The C2–N3 spin correlation in isocytosine from density matrices under an energy cap

Isocytosine, C₄H₅N₃O, has the SMILES Nc1nccc(=O)[nH]1, whose order numbers its heavy atoms. It is held planar, with these (y, z) in Å: N1 (−0.98, 2.07), C2 (−0.28, 0.91), N3 (1.04, 0.95), C4 (1.67, −0.25), C5 (1.06, −1.48), C6 (−0.38, −1.56), O7 (−1.10, −2.55), N8 (−0.98, −0.27), H on N1 (−1.99, 2.11), H on N1 (−0.46, 2.93). The other hydrogens lie on the outer bisectors, with C–H = 1.09 Å and N–H = 1.01 Å. Ĥ is the Coulomb Hamiltonian of 10 π electrons (48 more are frozen) in 8 orbitals: π₁² π₂² π₃² π₄² π₅² of Hartree–Fock (RHF) in cc-pVDZ, and the 3 virtual π combinations closest to the STO-3G space. Its rounded integrals define a finite-basis problem, not the continuum one. Energies are in mEh, with totals counted from E(RHF) = −392.650 Eh. The Fock levels are π₁ −635 (30% on N8), π₂ −538 (30% on O7), π₃ −460 (31% on N3), π₄ −431 (46% on N8), π₅ −316 (41% on C5), π₆ 199 (36% on C4), π₇ 255 (30% on C2) and π₈ 425. Percentages are uncertified weights of orbitals on atoms and, below, of vectors in excitations i → a of the RHF determinant (only the largest are listed).

ψ is the lowest of 1176 ¹A′ states (in Cs), and A is the C2–N3 spin correlation, the scalar product of the π spins on the two atoms. Operators are projected on these states. Atomic orbitals are the valence STO-3G functions, projected on the active orbitals and Löwdin-orthogonalized. Enclose ⟨A⟩ in ψ by semidefinite programs over the 1108 elements of the one- and two-electron density matrices, given the electron number N, the spin S and an upper bound U on the energy. Bounds are rounded outwards. Widths are taken from the printed bounds; other table entries, intermediate steps and diagnostics use unrounded values.

On the ¹A′ states, verified factorizations give A₋ = −0.75 ≤ A ≤ A₊ = 0.25. Every state has ⟨O†O⟩ ≥ 0 for O ~ aa (D), a†a† (Q) and a†a (G), and ⟨O†O + OO†⟩ ≥ 0 for aaa (T1). For O ~ a†a that keep its spin and spatial symmetry, the eigenstate ψ also obeys 28 Brillouin equations ⟨[Ĥ, O]⟩ = 0 (B) and, being the lowest, stability, ⟨[O†, [Ĥ, O]]⟩ ≥ 0 (St). So ⟨A⟩ lies between the extremes of A over all density matrices that pass these tests and have ⟨Ĥ⟩ ≤ U; no gap is needed. With U = −59.37, from full CI, verified dual solutions give these intervals, whose widths are in units of 0.0643, the distance from RHF's −0.1583 to the uncertified true −0.2226:
conditions | largest block | seconds | energy ≥ | ⟨A⟩ | width
D and occupations ≤ 2 | 36 | 1.4 | −3732 | [−4.51, 3.01] | 120
DQ | 36 | 2.6 | −224 | [−0.83, 0.21] | 16
DQG | 64 | 4.9 | −70 | [−0.34, −0.12] | 3.4
DQG + B | 64 | 4.7 | −70 | [−0.31, −0.14] | 2.6
DQG + T1 | 168 | 13 | −62.8 | [−0.29, −0.16] | 2.0
DQG + T1 + B | 168 | 14 | −62.8 | [−0.270, −0.176] | 1.5

B removes 23% of the DQG width. It cannot raise the energy bound, since the relaxed set is closed under orbital rotations. T1 takes the distance from that bound to U from 10.63 to 3.43, for which a square-root law predicts a width of 0.22×√(3.43/10.63) ≈ 0.12; it is 0.13. Keeping occupations between 0 and 2, DQG + B gives [−0.31, −0.13] without D, [−0.37, −0.05] without Q and [−0.80, 0.21] without G.

On states of this N and S, with the squares O†O sorted by O's spin, the DQG certificates read, with rounded multipliers, A + 0.34 ⪰ 0.00519(U − Ĥ) + squares, whose mean in ψ includes 41% from singlet G, 30% from triplet G and 13% from singlet Q; and −0.12 − A ⪰ 0.00490(U − Ĥ) + squares, whose mean in ψ includes 42% from singlet G, 19% from triplet G and 18% from triplet Q. DQG's extreme one-electron density matrices (uncertified) differ most in:
element | at the minimum | in ψ | at the maximum
π₅–π₆ | 0.153 | 0.068 | −0.072
π₃–π₇ | 0.124 | 0.036 | −0.060
π₃–π₆ | −0.032 | 0.026 | 0.099
π₄–π₇ | −0.025 | 0.009 | 0.063
The minimum has |⟨[Ĥ, O]⟩| = 69 for the rotation of π₃ into π₇, and a violated doublet T1 condition, led by a(π₃) a(π₈) a(π₅). The maximum has |⟨[Ĥ, O]⟩| = 60 for the rotation of π₃ into π₇, and a violated doublet T1 condition, led by a(π₅) a(π₅) a(π₆).

Looser caps give these intervals, beside the extremes over genuine states under the same cap:
cap U | all ¹A′ states (uncertified) | DQG | DQG + B | DQG + B + St
none | – | [A₋, A₊] | [A₋, A₊] | [A₋, A₊]
0 (RHF) | [−0.48, −0.003] | [−0.51, 0.03] | [−0.44, 0.00] | [−0.44, −0.01]
−56.1 (CISD) | [−0.28, −0.16] | [−0.35, −0.10] | [−0.32, −0.12] | [−0.32, −0.12]
−59.37 (full CI) | [−0.2257, −0.2194] | [−0.34, −0.12] | [−0.31, −0.14] | [−0.31, −0.14]

The RHF value, −0.1583, is first excluded by DQG + T1, and DQG + T1 + B proves that correlation in this space lowers ⟨A⟩ by 0.017 to 0.112. ⟨A⟩ is negative, as DQG is the first to prove.